Delsarte–Yudin bounds for 60 particles on the sphere S² with the flat-topped repulsion exp(−(r/1.2)⁴)

N = 60 classical particles lie on the unit sphere in ℝ³, and r is the chord between two. The energy E sums exp(−(r/1.2)⁴) over all 1770 pairs, and E₀ is its minimum. Particles may coincide.

Bounds are rounded outwards (lower ones down, upper ones up). Gaps and the slack on the trial come from the printed bounds, and shares of the slack are rounded so that they add up.

Write exp(−(r/1.2)⁴) as f(t), with t = x·y = 1 − r²/2. The zonal polynomials of S² are P₁ = t, P₂ = (3t² − 1)/2, P₃ = (5t³ − 3t)/2, P₄ = (35t⁴ − 30t² + 3)/8, P₅ = (63t⁵ − 70t³ + 15t)/8, … By the addition theorem, each structure factor S_k = 1 + (1/30) Σ_pairs P_k(t) is a sum of squares. For h = Σ c_k P_k,
E = 1800 c₀ − 30 h(1) + Σ_pairs (f − h) + 30 Σ_(k≥1) c_k S_k,
so E₀ ≥ 1800 c₀ − 30 h(1) if h ≤ f and c₁, c₂, … ≥ 0. Numerically f = 0.319 + 0.568 P₁ + 0.271 P₂ − 0.0438 P₃ − 0.0971 P₄ − 0.0309 P₅ + 0.00637 P₆ + … The negative P₃ term rules out h = f.

Linear programs find h, and interval arithmetic proves h ≤ f. The dual optimum (uncertified) gives a particle w partners at each contact point t, and its first negative S_k shows the least degree worth trying next.
degree | t (w) with w ≥ 0.01 | f(t) | lower bound | next S_k ≤ −0.002 (k ≤ 30) | seconds
1 | −0.017 (59) | 0.136 | 240 | S₂ = −28 | 0.04
2 | −1 (8.4), −0.075 (40.2), 1 (10.4) | 0.0004, 0.108, 1 | 441.83 | S₅ = −2.5 | 0.02
5 | −0.984 (9), −0.057 (39.8), 1 (10.1) | 0.001, 0.116, 1 | 442.91 | – | 0.04

The best of 300 descents puts the particles on 6 sites, to within r = 0.02: 6 sites holding 10. Pairs of sites lie at t = −1 (×3), 0 (×12). Its S_k start 0, 0, 0, 35, 0, 7.5. Its verified energy gives 442.91 ≤ E₀ ≤ 444.49. Random positions average 564.7, so the correlation energy (the amount that the upper bound saves) is 120.2. Relative to the correlation energy, the gap is 170% at degree 1, 2.2% at 2 and 1.3% at 5.

A short certificate is exactly
h = 0.26269 + 0.4833 P₁ + 0.2374 P₂ + 0.0166 P₅,
with h ≤ f proved on 13 subintervals. It has h(1) = 0.99999 against f(1) = 1, so E₀ ≥ 442.84. Its slack on the trial is 1.65. From unrounded values, the S_k supply under 0.1% of that. The table shares out the rest, assigning the trial's pairs to the nearest local minimum of f − h.
t | P₁, P₂, P₅ | f | h | pairs | share of slack
−0.983 | −0.983, 0.949, −0.76 | 0.00051 | 0.00039 | 300 | 4.7%
−0.057 | −0.057, −0.495, −0.105 | 0.11588 | 0.11585 | 1200 | 95.1%
1 | 1, 1, 1 | 1.00000 | 0.99999 | 270 | 0.2%

The same h gives E₀ ≥ 0.131345N² − 0.499995N for every N.
N | lower | trial's sites × occupancy | upper
58 | 412.84 | 4×10 + 2×9 | 414.71
59 | 427.71 | 5×10 + 1×9 | 429.52
60 | 442.84 | 6×10 | 444.49
61 | 458.23 | 1×11 + 5×10 | 460.16
62 | 473.89 | 2×11 + 4×10 | 475.98

Must particles come close? If all pairs have r ≥ r₀, h ≤ f is only needed there, and degree 30 gives E ≥ 443.00 for r₀ = 0.02, E ≥ 443.46 for r₀ = 0.05 and E ≥ 448.27 for r₀ = 0.1. The last exceeds the upper bound, so every ground state has a pair with r < 0.1.